Building a superpotential for a power plus a logarithm, one function at a time

In the continuum in three dimensions, H = −∇² + V(r) (ħ = 1, mass ½), with V(r) = r² − 15 ln r. Bound the lowest level E with ℓ = 0 and with ℓ = 1 by factorizing H. Errors are relative to the kinetic energy.

Bounds are rounded outwards (lower ones down, upper ones up). Errors come from the printed numbers, unless stated otherwise.

For ℓ = 0 and any φ(r), let A = d/dr − 1/r + φ. On reduced radial functions H = A†A + L, where L = V + φ′ + 2φ/r − φ², so E ≥ inf L (Barta), as A†A ≥ 0. If the solution of Au = 0 has a finite norm and energy, it gives the upper bound ⟨L⟩. Maximizing inf L is a convex problem. Of 33 candidate terms, each step adds the one that does best and can be rounded and proved in interval arithmetic, with near ties going to the shorter formula. A few of the others, picked by rank, are compared with it, using unrounded and uncertified optima. The tables give each step's bounds, L at a few radii, and the time to round and prove the lower bound. Errors are measured from the middle of the node count's interval.

1. Alone, r leaves an error of 157%. Using r/√(100 + r²) instead would make it about the same, and using r/(100 + r²) instead would make it about the same. With φ = 0.2r, L = 0.6 + 0.96r² − 15 ln r ≥ −7.32, tightest at r ≈ 2.8. Here u = r exp(−0.1r²).
2. Adding r/(4 + r²) removes 89% of the error. That gain would be 98% as large with r e^(−0.25r²), under 1% with e^(−2r) and under 1% with a constant. With φ = 0.94r − 9.35r/(4 + r²), L = 2.82 + 0.1164r² − 15 ln r − 28.05/(4 + r²) + 17.578r²/(4 + r²) − 68.7225r²/(4 + r²)² ≥ −6.304, tightest at r ≈ 2.5 and 5.7. Here u = r (4 + r²)^(4.675) exp(−0.47r²).
3. Adding r e^(−2r) removes 96% of the error. That gain would be 97% as large with r/(0.25 + r²), under 1% with e^(−2r) and under 1% with a constant. With φ = 0.915r − 8.874r/(4 + r²) − 7.9r e^(−2r), L = 2.745 + 0.162775r² − 15 ln r − 26.622/(4 + r²) + 16.23942r²/(4 + r²) − 60.999876r²/(4 + r²)² − 23.7e^(−2r) + 15.8r e^(−2r) + 14.457r²e^(−2r) − 140.2092r²e^(−2r)/(4 + r²) − 62.41r²e^(−4r) ≥ −6.1864, tightest at r ≈ 3.3.
4. Adding r e^(−0.5r) removes 75% of the error. That gain would be 93% as large with r/√(4 + r²). With φ = 0.901r − 6.9r/(4 + r²) − 8.485r e^(−2r) − 0.6119r e^(−0.5r), φ′ = 0.901 + 6.9(2 + r)(r − 2)/(4 + r²)² + 8.485(2r − 1)e^(−2r) + 0.30595(r − 2)e^(−0.5r) and L ≥ −6.1827, tightest at r ≈ 1.7, 2.7 and 3.9.
5. Adding r/(0.25 + r²) removes 38% of the error. That gain would be 45% as large with r e^(−0.25r²). With φ = 0.883r − 5r/(4 + r²) − 5.5r e^(−2r) − 0.7842r e^(−0.5r) − 0.9r/(0.25 + r²), φ′ = 0.883 + 5(2 + r)(r − 2)/(4 + r²)² + (11r − 5.5)e^(−2r) + 0.3921(r − 2)e^(−0.5r) + 3.6(1 + 2r)(2r − 1)/(1 + 4r²)² and L ≥ −6.18224, tightest at r ≈ 2.5 and 3.5.

A validated node count gives −6.18147621 < E < −6.18147620, with a kinetic energy near 0.724.
step | lower | error | upper | error | L(1) | L(2.2) | L(2.8) | L(3.4) | L(4) | time
1 | −7.32 | 157% | −4.54 | 227% | 1.56 | −6.58 | −7.32 | −6.66 | −4.83 | 5 ms
2 | −6.304 | 17% | −6.143 | 5.3% | −1.907 | −6.249 | −6.285 | −6.216 | −6.201 | 30 ms
3 | −6.1864 | 0.68% | −6.18133 | 0.020% | −5.6595 | −6.1855 | −6.1849 | −6.1860 | −6.1715 | 60 ms
4 | −6.1827 | 0.17% | −6.181440 | 0.0050% | −5.9550 | −6.1819 | −6.1826 | −6.1820 | −6.1825 | 0.1 s
5 | −6.18224 | 0.11% | −6.1814695 | 0.00093% | −6.1236 | −6.18201 | −6.18202 | −6.18220 | −6.17840 | 0.2 s

Refitting without one term multiplies the final unrounded error by 990 (r), 25 (r/(4 + r²)), 7.2 (r e^(−2r)), 4.1 (r e^(−0.5r)) and 1.6 (r/(0.25 + r²)). At step 5 the dual optimum (uncertified), the lowest-energy distribution that these terms can't rule out, puts probabilities 0.06, 0.59 and 0.35 at r ≈ 1.53, 2.50 and 3.54. Its ⟨r⟩ ≈ 2.81 and ⟨V⟩ ≈ −6.91 compare with the true 2.81 and −6.91.

For ℓ = 1, L = V + φ′ + 4φ/r − φ².

1. Alone, r leaves an error of 91%. Using r/√(100 + r²) instead would make it about the same, and using r/(100 + r²) instead would make it about the same. With φ = 0.3r, L = 1.5 + 0.91r² − 15 ln r ≥ −6.82, tightest at r ≈ 2.9. Here u = r² exp(−0.15r²).
2. Adding r/(4 + r²) removes 93% of the error. That gain would be 93% as large with r e^(−0.5r). With φ = 0.924r − 8r/(4 + r²), L = 4.62 + 0.146224r² − 15 ln r − 40/(4 + r²) + 14.784r²/(4 + r²) − 48r²/(4 + r²)² ≥ −5.957, tightest at r ≈ 2.6. Here u = r² (4 + r²)⁴ exp(−0.462r²).
3. Adding r/(1 + r²) removes 80% of the error. That gain would be 80% as large with r e^(−r). With φ = 0.87r − 4.3r/(4 + r²) − 2.384r/(1 + r²), L = 4.35 + 0.2431r² − 15 ln r − 11.92/(1 + r²) + 4.14816r²/(1 + r²) − 21.5/(4 + r²) + 7.482r²/(4 + r²) − 0.915456r²/(1 + r²)² − 20.5024r²/((1 + r²)(4 + r²)) − 9.89r²/(4 + r²)² ≥ −5.905, tightest at r ≈ 2.1 and 3.2.

A validated node count gives −5.892251 < E < −5.892250, with a kinetic energy near 1.02.
step | lower | error | upper | error | L(1) | L(2.3) | L(2.9) | L(3.5) | L(4) | time
1 | −6.82 | 91% | −5.22 | 66% | 2.41 | −6.18 | −6.82 | −6.14 | −4.73 | 3 ms
2 | −5.957 | 6.3% | −5.882 | 1.0% | −2.197 | −5.930 | −5.946 | −5.924 | −5.928 | 20 ms
3 | −5.905 | 1.2% | −5.89189 | 0.035% | −4.771 | −5.903 | −5.901 | −5.900 | −5.852 | 50 ms

At step 3 the dual optimum (uncertified), the lowest-energy distribution that these terms can't rule out, puts probabilities 0.39 and 0.61 at r ≈ 2.14 and 3.32. Its ⟨r⟩ ≈ 2.86 and ⟨V⟩ ≈ −6.92 compare with the true 2.86 and −6.91.

These factorizations alone put the excitation energy between 0.276 and 0.291.